A bound from hypervirial identities for an octic potential in five dimensions

(a) A particle in five dimensions has H = −∇² + V with V = r⁸/4 + 2r⁴ + r²/4 (ħ²/2m = 1). E₀ is its lowest energy. Bound E₀ from below using only the relations between the moments of an eigenstate.
(b) As in (a), with V = 2r⁸ + 2r⁴ + r²/4.
(c) As in (a), with V = 9r⁸ + 2r⁴ + r²/4.

Bounds are rounded outwards (lower ones down, upper ones up). Gaps and percentages come from the rounded numbers as printed.

(a) The ground state has no node, so work among radial states. Here ∇²ψ = ψ″ + 4ψ′/r, with weight r⁴.

In an eigenstate the commutator of H with rⁿ⁺¹ d/dr averages to zero. Eliminating ψ′² by the equation of motion leaves E⟨rⁿ⟩ = ⟨rⁿV + rⁿ⁺¹V′/(2n + 2)⟩ − (n(n − 3)(n + 3)/(4(n + 1)))⟨rⁿ⁻²⟩. A combination of these reads E⟨w⟩ = ⟨wU⟩, and if its weight w(r) is positive then E ≥ inf U.

Here
  n = 2: E⟨r²⟩ = ⟨7r¹⁰/12 + 10r⁶/3 + r⁴/3 + 5/6⟩
The weight w = r² gives wU = 7r¹⁰/12 + 10r⁶/3 + r⁴/3 + 5/6, and
  r²(U − 5/2) = 7r¹⁰/12 + 10r⁶/3 + r⁴/3 − 5r²/2 + 5/6 = (r² − 1/2)²(7r⁶/12 + 7r⁴/12 + 10r²/3 + 10/3) + 7r⁶/16 + 3r⁴/16 ≥ 0
so E₀ ≥ 5/2 = 2.5.

Add
  n = 4: E⟨r⁴⟩ = ⟨9r¹²/20 + 14r⁸/5 + 3r⁶/10 − 7r²/5⟩
  n = 6: E⟨r⁶⟩ = ⟨11r¹⁴/28 + 18r¹⁰/7 + 2r⁸/7 − 81r⁴/14⟩
The weight w = r⁶ − 3r⁴ + 5r²/2 = r²(r² − 3/2)² + r²/4 gives wU = 11r¹⁴/28 − 27r¹²/20 + 677r¹⁰/168 − 284r⁸/35 + 223r⁶/30 − 104r⁴/21 + 21r²/5 + 25/12, and
  r²(2r⁴ − 6r² + 5)(U − 5) = 11r¹⁴/14 − 27r¹²/10 + 677r¹⁰/84 − 568r⁸/35 + 73r⁶/15 + 422r⁴/21 − 83r²/5 + 25/6 = (r² − 1/2)²[(r² − 3/2)²(11r⁶/14 + 31r⁴/70 + 1157r²/210 + 1987/420) + (r² − 7/3)² + 139r²/3360 + 5/144] + 5059r²/4480 + 19/140 ≥ 0
so E₀ ≥ 5.

Upper bound. The mean energy of any trial state is at least E₀. The state ψ = e^(−ar²/2) has ⟨rⁿ⁺²⟩/⟨rⁿ⟩ = (n + 5)/(2a), and kinetic energy 5a/2. So ⟨H⟩ = 5a/2 + 3465/(64a⁴) + 35/(2a²) + 5/(8a), which has a minimum near a = 2.92, and a = 3 gives E₀ ≤ 15/2 + 385/576 + 35/18 + 5/24 = 5945/576 < 10.33.

A more flexible state does better. Take ψ = (1 + 5r²/4)φ with φ = e^(−15r²/8), so that ψ′/φ = −75r³/16 − 5r/4. Averaging over the normalized φ², ⟨rⁿ⁺²⟩/⟨rⁿ⟩ = 2(n + 5)/15, so ⟨r²⟩ = 2/3, ⟨r⁴⟩ = 28/45, ⟨r⁶⟩ = 56/75, ⟨r⁸⟩ = 1232/1125, ⟨r¹⁰⟩ = 32032/16875 and ⟨r¹²⟩ = 64064/16875. Then
  norm = ⟨25r⁴/16 + 5r²/2 + 1⟩ = 35/36 + 5/3 + 1 = 131/36
  kinetic = ⟨5625r⁶/256 + 375r⁴/32 + 25r²/16⟩ = 525/32 + 175/24 + 25/24 = 2375/96
  potential = ⟨25r¹²/64 + 5r¹⁰/8 + 27r⁸/8 + 345r⁶/64 + 21r⁴/8 + r²/4⟩ = 1001/675 + 4004/3375 + 462/125 + 161/40 + 49/30 + 1/6 = 36571/3000
and E₀ ≤ (2375/96 + 36571/3000)/(131/36) < 10.15.

So 5.00 ≤ E₀ ≤ 10.15, a gap of 51% of the zero-point energy. Numerically (uncertified) E₀ ≈ 10.074. On the same scale the lower bounds 2.50 and 5.00 miss it by 75% and 50%, and the upper bounds 10.33 and 10.15 by 2.5% and 0.75%.

(b) Here
  n = 2: E⟨r²⟩ = ⟨14r¹⁰/3 + 10r⁶/3 + r⁴/3 + 5/6⟩
The weight w = r² gives wU = 14r¹⁰/3 + 10r⁶/3 + r⁴/3 + 5/6, and
  r²(U − 5/2) = 14r¹⁰/3 + 10r⁶/3 + r⁴/3 − 5r²/2 + 5/6 = (r² − 1/2)²(14r⁶/3 + 4r⁴/3 + 10r²/3 + 10/3) + 10r⁸/3 + r⁶/6 ≥ 0
so E₀ ≥ 5/2 = 2.5.

Add
  n = 4: E⟨r⁴⟩ = ⟨18r¹²/5 + 14r⁸/5 + 3r⁶/10 − 7r²/5⟩
  n = 6: E⟨r⁶⟩ = ⟨22r¹⁴/7 + 18r¹⁰/7 + 2r⁸/7 − 81r⁴/14⟩
The weight w = r⁶ − 13r⁴/5 + 9r²/5 = r²(r² − 13/10)² + 11r²/100 gives wU = 22r¹⁴/7 − 234r¹²/25 + 384r¹⁰/35 − 1224r⁸/175 + 261r⁶/50 − 363r⁴/70 + 91r²/25 + 3/2, and
  r²(5r⁴ − 13r² + 9)(U − 6) = 110r¹⁴/7 − 234r¹²/5 + 384r¹⁰/7 − 1224r⁸/35 − 39r⁶/10 + 729r⁴/14 − 179r²/5 + 15/2 = (r² − 1/2)²[(r² − 5/4)²(110r⁶/7 + 41r⁴/5 + 4421r²/280 + 96/5) + 29r⁴/280 + 579r²/4480] + 391r⁶/56 + 199r⁴/280 ≥ 0
so E₀ ≥ 6.

Upper bound. The state ψ = e^(−ar²/2) has ⟨rⁿ⁺²⟩/⟨rⁿ⟩ = (n + 5)/(2a), and kinetic energy 5a/2. So ⟨H⟩ = 5a/2 + 3465/(8a⁴) + 35/(2a²) + 5/(8a), which has a minimum near a = 3.92, and a = 4 gives E₀ ≤ 10 + 3465/2048 + 35/32 + 5/32 = 26505/2048 < 12.95.

So 6.00 ≤ E₀ ≤ 12.95, a gap of 56% of the zero-point energy. Numerically (uncertified) E₀ ≈ 12.393. On the same scale the lower bounds 2.50 and 6.00 miss it by 80% and 52%, and the upper by 4.5%.

(c) Here
  n = 2: E⟨r²⟩ = ⟨21r¹⁰ + 10r⁶/3 + r⁴/3 + 5/6⟩
The weight w = r² gives wU = 21r¹⁰ + 10r⁶/3 + r⁴/3 + 5/6, and
  r²(U − 71/27) = 21r¹⁰ + 10r⁶/3 + r⁴/3 − 71r²/27 + 5/6 = (r² − 1/3)²(21r⁶ + 14r⁴ + 31r²/3 + 17/3) + 11/54 ≥ 0
so E₀ ≥ 71/27 > 2.62.

Add
  n = 4: E⟨r⁴⟩ = ⟨81r¹²/5 + 14r⁸/5 + 3r⁶/10 − 7r²/5⟩
  n = 6: E⟨r⁶⟩ = ⟨99r¹⁴/7 + 18r¹⁰/7 + 2r⁸/7 − 81r⁴/14⟩
The weight w = r⁶ − 7r⁴/4 + 5r²/6 = r²(r² − 7/8)² + 13r²/192 gives wU = 99r¹⁴/7 − 567r¹²/20 + 281r¹⁰/14 − 323r⁸/70 + 811r⁶/360 − 347r⁴/63 + 49r²/20 + 25/36, and
  r²(12r⁴ − 21r² + 10)(U − 7) = 1188r¹⁴/7 − 1701r¹²/5 + 1686r¹⁰/7 − 1938r⁸/35 − 1709r⁶/30 + 1699r⁴/21 − 203r²/5 + 25/3 = (r² − 5/6)²[(r² − 1/2)²(1188r⁶/7 + 3933r⁴/35 + 9168r²/125 + 48) + 21024r⁶/875 + 63201r⁴/2500] + 37363r⁸/17500 + 639r⁶/1750 ≥ 0
so E₀ ≥ 7.

Upper bound. The state ψ = e^(−ar²/2) has ⟨rⁿ⁺²⟩/⟨rⁿ⟩ = (n + 5)/(2a), and kinetic energy 5a/2. So ⟨H⟩ = 5a/2 + 31185/(16a⁴) + 35/(2a²) + 5/(8a), which has a minimum near a = 5.12, and a = 5 gives E₀ ≤ 25/2 + 6237/2000 + 7/10 + 1/8 = 32887/2000 < 16.45.

A more flexible state does better. Take ψ = (1 + 4r²)φ with φ = e^(−15r²/4), so that ψ′/φ = r/2 − 30r³. Averaging over the normalized φ², ⟨rⁿ⁺²⟩/⟨rⁿ⟩ = (n + 5)/15, so ⟨r²⟩ = 1/3, ⟨r⁴⟩ = 7/45, ⟨r⁶⟩ = 7/75, ⟨r⁸⟩ = 77/1125, ⟨r¹⁰⟩ = 1001/16875 and ⟨r¹²⟩ = 1001/16875. Then
  norm = ⟨16r⁴ + 8r² + 1⟩ = 112/45 + 8/3 + 1 = 277/45
  kinetic = ⟨900r⁶ − 30r⁴ + r²/4⟩ = 84 − 14/3 + 1/12 = 953/12
  potential = ⟨144r¹² + 72r¹⁰ + 41r⁸ + 20r⁶ + 4r⁴ + r²/4⟩ = 16016/1875 + 8008/1875 + 3157/1125 + 28/15 + 28/45 + 1/12 = 409303/22500
and E₀ ≤ (953/12 + 409303/22500)/(277/45) < 15.86.

So 7.00 ≤ E₀ ≤ 15.86, a gap of 57% of the zero-point energy. Numerically (uncertified) E₀ ≈ 15.587. On the same scale the lower bounds 2.62 and 7.00 miss it by 83% and 55%, and the upper bounds 16.45 and 15.86 by 5.5% and 1.8%.